Frustrating spins 1/2 on a 13-site fragment of the face-centred cubic lattice

All 13 sites have spin s = 1/2. H = Σ J Sᵢ·Sⱼ over 20 bonds:
J = 1 on 7–12, 7–13, 9–12, 10–13
J = −1 on 1–7, 2–7, 3–5, 3–8, 3–9, 4–6, 4–10, 4–11, 7–9, 7–10
J = x on 1–3, 1–9, 2–4, 2–10, 5–8, 6–11
As x rises from 0, bound the first point x* at which the ground state's total spin changes.

Bounds are rounded outwards (lower ones down, upper ones up), and the intercepts and slopes of the states' lines are rounded up. Percentages come from the printed bounds.

Write H = A + xB. For x ≤ 0, Lieb–Mattis applies to the sublattices {1…11} and {12,13}, of spins 11×1/2 = 11/2 and 2×1/2 = 1, so S = 9/2. Let E be the lowest energy with S = 9/2, and F that of the other 6 sectors. Certified diagonalization (0.4 s) gives, at x = 0:
S | multiplets | energy ≥ | slope ⟨B⟩ ≤
1/2 | 429 | −3.801 | 0.640
3/2 | 572 | −3.911 | 0.907
5/2 | 429 | −3.988 | 1.094
7/2 | 208 | −4.059 | 1.262
9/2 | 65 | −4.126 | 1.417
11/2 | 12 | −3.023 | 1.473
13/2 | 1 | −1.501 | 1.501

Split B into solvable pieces, with S(…) summing spins:
  S₁·S(3,9) ≥ −(1/2)×(1 + 1) = −1; likewise S₂·S(4,10)
  S₅·S₈ ≥ −(1/2)×(1/2 + 1) = −0.75; likewise S₆·S₁₁
So B ≥ −2×1 − 2×0.75 = −3.5. By Weyl, F ≥ −4.059 − 3.5x while E's state at x = 0 gives E ≤ −4.125 + 1.417x, so x* ≥ 0.066/4.917 ≥ 0.0134.

E and F are concave, so they lie above their chords and below their states' lines ⟨A⟩ + x⟨B⟩. The spin holds while one of E's lines is under F's chords, and has changed once one of F's lines is under E's chords. A coarse scan first finds the spin changed at x = 0.5, so start there.
x = 0.5: E ≥ −3.436 with line −4.094 + 1.32x, and F ≥ −4.236 (S = 1/2) with line −2.566 − 3.338x.
  −4.125 + 1.417x minus F's chord is −0.066 at 0 and 0.8195 at 0.5, so x* ≥ 0.5×0.066/0.8855 ≥ 0.037.
  −2.566 − 3.338x minus E's chord is 1.56 at 0 and −0.799 at 0.5, so x* ≤ 0.5×1.56/2.359 ≤ 0.34.
x = 0.2: E ≥ −3.844 with line −4.122 + 1.394x, and F ≥ −3.835 (S = 7/2) with line −4.012 + 0.89x.
  [0, 0.2] is safe: at worst, at 0.2, −3.843 < −3.835.
  −4.122 + 1.394x minus F's chord is −0.0082 at 0.2 and 0.811 at 0.5, so x* ≥ 0.2 + 0.3×0.0082/0.8192 ≥ 0.203.
  −4.012 + 0.89x minus E's chord is 0.01 at 0.2 and −0.131 at 0.5, so x* ≤ 0.2 + 0.3×0.01/0.141 ≤ 0.222.
x = 0.23: E ≥ −3.8022 with line −4.1215 + 1.3891x, and F ≥ −3.8324 (S = 5/2) with line −3.7693 − 0.2736x.
  −4.1215 + 1.3891x minus F's chord is −0.00868 at 0.2 and 0.030393 at 0.23, so x* ≥ 0.2 + 0.03×0.00868/0.039073 ≥ 0.2066.
  −3.7693 − 0.2736x minus E's chord is 0.01998 at 0.2 and −0.030028 at 0.23, so x* ≤ 0.2 + 0.03×0.01998/0.050008 ≤ 0.2120.
x = 0.21: E ≥ −3.83 with line −4.1222 + 1.3922x, and F ≥ −3.8287 (S = 5/2) with line −3.8128 − 0.0752x.
  [0.2, 0.21] is safe: at worst, at 0.21, −3.8298 < −3.8287.
  −4.1222 + 1.3922x minus F's chord is −0.001138 at 0.21 and 0.030406 at 0.23, so x* ≥ 0.21 + 0.02×0.001138/0.031544 ≥ 0.2107.
  −3.8128 − 0.0752x minus E's chord is 0.001408 at 0.21 and −0.027896 at 0.23, so x* ≤ 0.21 + 0.02×0.001408/0.029304 ≤ 0.2110.

So 0.2107 ≤ x* ≤ 0.2110. The width is 0.14% of the lower end, and Weyl's bound reached 6.4% of that end. To first order in x, S = 1/2 would cross at (−3.801 + 4.126)/(1.417 − 0.64) ≈ 0.418. Classical spins start to cant near 0.256. Further diagonalization finds a ground state with S = 5/2 at x = 0.212; S = 1/2 at x = 0.5, 1, 1.5, 2, 3, 5 and 10.